Building a superpotential for a linear potential with an exponential centre in two dimensions, one function at a time

In the continuum in two dimensions, H = −∇² + V(r) (ħ = 1, mass ½), with V(r) = r − 2e^(−r). Bound the lowest level E with m = 0 and with |m| = 1 by factorizing H. Errors are relative to the kinetic energy.

Bounds are rounded outwards (lower ones down, upper ones up). Errors come from the printed numbers, unless stated otherwise.

For m = 0 and any φ(r), let A = d/dr − 1/(2r) + φ. On reduced radial functions H = A†A + L, where L = V + φ′ + φ/r − φ², so E ≥ inf L (Barta), as A†A ≥ 0. If the solution of Au = 0 has a finite norm and energy, it gives the upper bound ⟨L⟩. Maximizing inf L is a convex problem. Of 32 candidate terms, each step adds the one that does best and can be rounded and proved in interval arithmetic, with near ties going to the shorter formula. A few of the others, picked by rank, are compared with it, using unrounded and uncertified optima. The tables give each step's bounds, L at a few radii, and the time to round and prove the lower bound. Errors are measured from the middle of the node count's interval.

1. Alone, r e^(−0.5r) leaves an error of 15%. Using √r instead would make it 1.3 times as large, and using r/√(1 + r²) instead would make it 1.7 times as large. With φ = 1.41r e^(−0.5r), L = r + 2.82e^(−0.5r) − 0.705r e^(−0.5r) − 2e^(−r) − 1.9881r²e^(−r) ≥ 0.812, tightest at r ≈ 0 and 1.1.
2. Adding r/(1 + r²) removes 21% of the error. That gain would be 97% as large with r e^(−r²), 23% with √(1 + r) and under 1% with 1/r. With φ = 1.7r e^(−0.5r) − 0.28r/(1 + r²), L = r + 3.4e^(−0.5r) − 0.85r e^(−0.5r) − 0.56/(1 + r²) − 2e^(−r) − 2.89r²e^(−r) + 0.952r²e^(−0.5r)/(1 + r²) + 0.4816r²/(1 + r²)² ≥ 0.837, tightest at r ≈ 0 and 1.3.
3. Adding r e^(−0.25r²) removes 83% of the error. That gain would be 59% as large with r/√(0.25 + r²), 33% with a constant and under 1% with 1/r. With φ = 2.7r e^(−0.5r) − 0.47r/(1 + r²) − 0.64r e^(−0.25r²), φ′ = 1.35(2 − r)e^(−0.5r) + 0.47(1 + r)(r − 1)/(1 + r²)² + 0.32(r² − 2)e^(−0.25r²) and L ≥ 0.917, tightest at r ≈ 0.63 and 1.7.
4. Adding r/√(4 + r²) removes 77% of the error. That gain would be 92% as large with r e^(−2r). With φ = 1.92r e^(−0.5r) − 0.204r/(1 + r²) − 0.529r e^(−0.25r²) + 0.5573r/√(4 + r²), φ′ = 0.96(2 − r)e^(−0.5r) + 0.204(1 + r)(r − 1)/(1 + r²)² + 0.2645(r² − 2)e^(−0.25r²) + 2.2292/(4 + r²)^(3/2) and L ≥ 0.9299, tightest at r ≈ 0.45, 1.0 and 1.9.
5. Adding r e^(−r) removes 42% of the error. That gain would be 19% as large with √r. With φ = 0.3r e^(−0.5r) − 0.17r/(1 + r²) − 0.37r e^(−0.25r²) + 1.765r/√(4 + r²) + 0.8239r e^(−r), φ′ = 0.15(2 − r)e^(−0.5r) + 0.17(1 + r)(r − 1)/(1 + r²)² + 0.185(r² − 2)e^(−0.25r²) + 7.06/(4 + r²)^(3/2) + 0.8239(1 − r)e^(−r) and L ≥ 0.9315, tightest at r ≈ 0.36 and 1.1.

A validated node count gives 0.9337255 < E < 0.9337256, with a kinetic energy near 0.806.
step | lower | error | upper | error | L(0.07) | L(0.42) | L(0.9) | L(1.6) | L(3) | time
1 | 0.812 | 15% | u ∉ L² | – | 0.871 | 0.921 | 0.826 | 0.929 | 2.167 | 10 ms
2 | 0.837 | 12% | u ∉ L² | – | 0.867 | 0.939 | 0.897 | 0.867 | 1.974 | 40 ms
3 | 0.917 | 2.1% | u ∉ L² | – | 1.109 | 0.929 | 0.920 | 0.919 | 1.218 | 50 ms
4 | 0.9299 | 0.47% | 0.93431 | 0.073% | 0.9358 | 0.9300 | 0.9302 | 0.9314 | 1.1403 | 0.1 s
5 | 0.9315 | 0.28% | 0.933780 | 0.0068% | 0.9354 | 0.9317 | 0.9321 | 0.9365 | 0.9883 | 0.1 s

Refitting without one term multiplies the final unrounded error by 1.0 (r e^(−0.5r)), 9.0 (r/(1 + r²)), 9.9 (r e^(−0.25r²)), 2.4 (r/√(4 + r²)) and 1.7 (r e^(−r)). At step 3 the dual optimum (uncertified), the lowest-energy distribution that these terms can't rule out, puts probabilities 0.62 and 0.38 at r ≈ 0.59 and 1.6. Its ⟨r⟩ ≈ 0.974 and ⟨V⟩ ≈ 0.133 compare with the true 0.983 and 0.128.

For |m| = 1, L = V + φ′ + 3φ/r − φ².

1. Alone, √r leaves an error of 6.7%. Using √(0.5 + r) instead would make it 2.0 times as large, and using r/√(1 + r²) instead would make it 2.9 times as large. With φ = 0.83√r, L = 2.905/√r + 0.3111r − 2e^(−r) ≥ 2.39, tightest at r ≈ 1.6. Here u = r^(3/2) exp(−83r^(3/2)/150).
2. Adding r/(0.25 + r²) removes 91% of the error. That gain would be 89% as large with r e^(−2r). With φ = 0.88√r − 0.1608r/(0.25 + r²), L = 3.08/√r + 0.2256r − 0.6432/(0.25 + r²) + 0.283008r^(3/2)/(0.25 + r²) − 2e^(−r) + 0.29574336r²/(0.25 + r²)² ≥ 2.4608, tightest at r ≈ 0.57 and 2.0. Here u = r^(3/2) (0.25 + r²)^(0.0804) exp(−44r^(3/2)/75).
3. Adding r e^(−0.5r) removes 63% of the error. That gain would be 97% as large with r/(4 + r²). With φ = 0.902√r − 0.1534r/(0.25 + r²) − 0.0446r e^(−0.5r), φ′ = 0.451/√r + 0.6136(1 + 2r)(2r − 1)/(1 + 4r²)² + 0.0223(r − 2)e^(−0.5r) and L ≥ 2.4654, tightest at r ≈ 0.72 and 2.7.

A validated node count gives 2.4681249 < E < 2.4681250, with a kinetic energy near 1.16.
step | lower | error | upper | error | L(0.4) | L(1) | L(1.7) | L(2.5) | L(4) | time
1 | 2.39 | 6.7% | 2.4715 | 0.29% | 3.377 | 2.480 | 2.392 | 2.451 | 2.660 | 6 ms
2 | 2.4608 | 0.63% | 2.468177 | 0.0045% | 2.5068 | 2.4710 | 2.4620 | 2.4647 | 2.5234 | 30 ms
3 | 2.4654 | 0.23% | 2.468167 | 0.0036% | 2.5427 | 2.4662 | 2.4655 | 2.4655 | 2.4757 | 60 ms

At step 3 the dual optimum (uncertified), the lowest-energy distribution that these terms can't rule out, puts probabilities 0.157, 0.523 and 0.320 at r ≈ 0.708, 1.49 and 2.65. Its ⟨r⟩ ≈ 1.74 and ⟨V⟩ ≈ 1.30 compare with the true 1.74 and 1.31.

These factorizations alone put the excitation energy between 1.5316 and 1.5367.